Local energies for hard-core bosons on a graph of six sites and eight bonds

The bonds ⟨ij⟩ are 1–2, 2–3, 2–4, 2–5, 2–6, 4–5, 4–6, 5–6. N bosons, at most one to a site, have H = Σ [V nᵢnⱼ − t(bᵢ†bⱼ + bⱼ†bᵢ)]. Enclose the lowest eigenvalue E₀ for
  (a) N = 4; t = 3; V = −2
  (b) N = 4; t = 2; V = −1
  (c) N = 4; t = 2 on 4–5, 4–6, 5–6 and 1 elsewhere; V = 4 on 2–4, 2–5, 2–6 and −2 elsewhere

Bounds are rounded outwards (lower ones down, upper ones up). Percentages come from the rounded numbers as printed.

(a) No off-diagonal element is positive, so by Perron–Frobenius some ground state is nonnegative and has every symmetry. Up to the site permutations (4 5 6), (1 3) and (4 5), the amplitudes (with their weights) are ψ₁ on 111100 (3), ψ₂ on 110110 (6), ψ₃ on 101110 (3), ψ₄ on 100111 (2), ψ₅ on 010111 (1). The weight w counts the configurations that share an amplitude. H is symmetric for the squared norm Σ wψ², and ⟨H⟩ = Σ wψ(Hψ)/Σ wψ². On the amplitudes, H acts as
  (Hψ)₁ = −12ψ₁ − 6ψ₃
  (Hψ)₂ = −14ψ₂ − 3ψ₃ − 3ψ₄
  (Hψ)₃ = −6ψ₁ − 6ψ₂ − 8ψ₃
  (Hψ)₄ = −9ψ₂ − 6ψ₄ − 3ψ₅
  (Hψ)₅ = −6ψ₄ − 12ψ₅
The row sums are −18, −20, −20, −18, −18, so E₀ ≥ −20 (Gershgorin).

For any positive ψ, the lowest level is a weighted average of the entry-by-entry ratios Hψ/ψ, as the overlap of ψ with that nonnegative ground state shows. So the least ratio is a lower bound (Barta), while ⟨H⟩ is an upper bound. ψ = (5, 6, 6, 5, 4) gives Hψ = (−96, −117, −114, −96, −78), with ratios −19.2, −19.5, −19, −19.2, −19.5. The least gives E₀ ≥ −39/2 = −19.5, and ⟨H⟩ = (−1440 − 4212 − 2052 − 960 − 312)/(75 + 216 + 108 + 50 + 16) = −2992/155 ≤ −19.3032.

ψ = (15, 19, 18, 16, 14) gives Hψ = (−288, −368, −348, −309, −264), with ratios of about −19.2, −19.37, −19.33, −19.31, −18.86. The least gives E₀ ≥ −368/19 ≥ −19.3685, and ⟨H⟩ = (−12960 − 41952 − 18792 − 9888 − 3696)/(675 + 2166 + 972 + 512 + 196) ≤ −19.3072.

ψ = (64, 83, 78, 69, 57) gives Hψ = (−1236, −1603, −1506, −1332, −1098), with ratios of about −19.31, −19.31, −19.31, −19.30, −19.26. The least gives E₀ ≥ −1603/83 ≥ −19.3133, and ⟨H⟩ = (−237312 − 798294 − 352404 − 183816 − 62586)/(12288 + 41334 + 18252 + 9522 + 3249) ≤ −19.3090.

Hence −19.3133 ≤ E₀ ≤ −19.3090, a gap of 0.059% of the trial energy's depth below the best unsymmetrized configuration (at −12). Numerically (uncertified) E₀ ≈ −19.30904, so the lower bound has over 99% of the slack.

(b) Now
  (Hψ)₁ = −7ψ₁ − 4ψ₃
  (Hψ)₂ = −8ψ₂ − 2ψ₃ − 2ψ₄
  (Hψ)₃ = −4ψ₁ − 4ψ₂ − 5ψ₃
  (Hψ)₄ = −6ψ₂ − 3ψ₄ − 2ψ₅
  (Hψ)₅ = −4ψ₄ − 6ψ₅
The row sums are −11, −12, −13, −11, −10, so E₀ ≥ −13.

ψ = (5, 5, 6, 4, 3) gives Hψ = (−59, −60, −70, −48, −34), with ratios of about −11.8, −12, −11.67, −12, −11.33. The least gives E₀ ≥ −12, and ⟨H⟩ = (−885 − 1800 − 1260 − 384 − 102)/(75 + 150 + 108 + 32 + 9) = −4431/374 ≤ −11.8475.

ψ = (15, 16, 18, 13, 9) gives Hψ = (−177, −190, −214, −153, −106), with ratios of about −11.8, −11.875, −11.89, −11.77, −11.78. The least gives E₀ ≥ −107/9 ≥ −11.8889, and ⟨H⟩ = (−7965 − 18240 − 11556 − 3978 − 954)/(675 + 1536 + 972 + 338 + 81) ≤ −11.8525.

ψ = (52, 56, 63, 45, 31) gives Hψ = (−616, −664, −747, −533, −366), with ratios of about −11.85, −11.86, −11.86, −11.84, −11.81. The least gives E₀ ≥ −83/7 ≥ −11.8572, and ⟨H⟩ = (−96096 − 223104 − 141183 − 47970 − 11346)/(8112 + 18816 + 11907 + 4050 + 961) ≤ −11.8528.

Hence −11.8572 ≤ E₀ ≤ −11.8528, a gap of 0.075% of the trial energy's depth below the best unsymmetrized configuration (at −6). Numerically E₀ ≈ −11.85284, so the lower bound has over 99% of the slack.

(c) Now
  (Hψ)₁ = −4ψ₁ − 2ψ₃
  (Hψ)₂ = −ψ₃ − ψ₄
  (Hψ)₃ = −2ψ₁ − 2ψ₂ − 6ψ₃
  (Hψ)₄ = −3ψ₂ − 6ψ₄ − ψ₅
  (Hψ)₅ = −2ψ₄ + 6ψ₅
The row sums are −6, −2, −10, −10, 4, so E₀ ≥ −10.

ψ = (1, 1, 2, 2, 1) gives Hψ = (−8, −4, −16, −16, 2), with ratios −8, −4, −8, −8, 2. The least gives E₀ ≥ −8, and ⟨H⟩ = (−24 − 24 − 96 − 64 + 2)/(3 + 6 + 12 + 8 + 1) = −103/15 ≤ −6.8666.

ψ = (8, 3, 14, 7, 2) gives Hψ = (−60, −21, −106, −53, −2), with ratios of about −7.5, −7, −7.57, −7.57, −1. The least gives E₀ ≥ −53/7 ≥ −7.5715, and ⟨H⟩ = (−1440 − 378 − 4452 − 742 − 4)/(192 + 54 + 588 + 98 + 4) = −877/117 ≤ −7.4957.

ψ = (45, 15, 79, 33, 5) gives Hψ = (−338, −112, −594, −248, −36), with ratios of about −7.51, −7.47, −7.52, −7.52, −7.2. The least gives E₀ ≥ −594/79 ≥ −7.5190, and ⟨H⟩ = (−45630 − 10080 − 140778 − 16368 − 180)/(6075 + 1350 + 18723 + 2178 + 25) ≤ −7.5142.

Hence −7.5190 ≤ E₀ ≤ −7.5142, a gap of 0.32% of the trial energy's depth below the best unsymmetrized configuration (at −6). Numerically E₀ ≈ −7.51426, so the lower bound has 99% of the slack.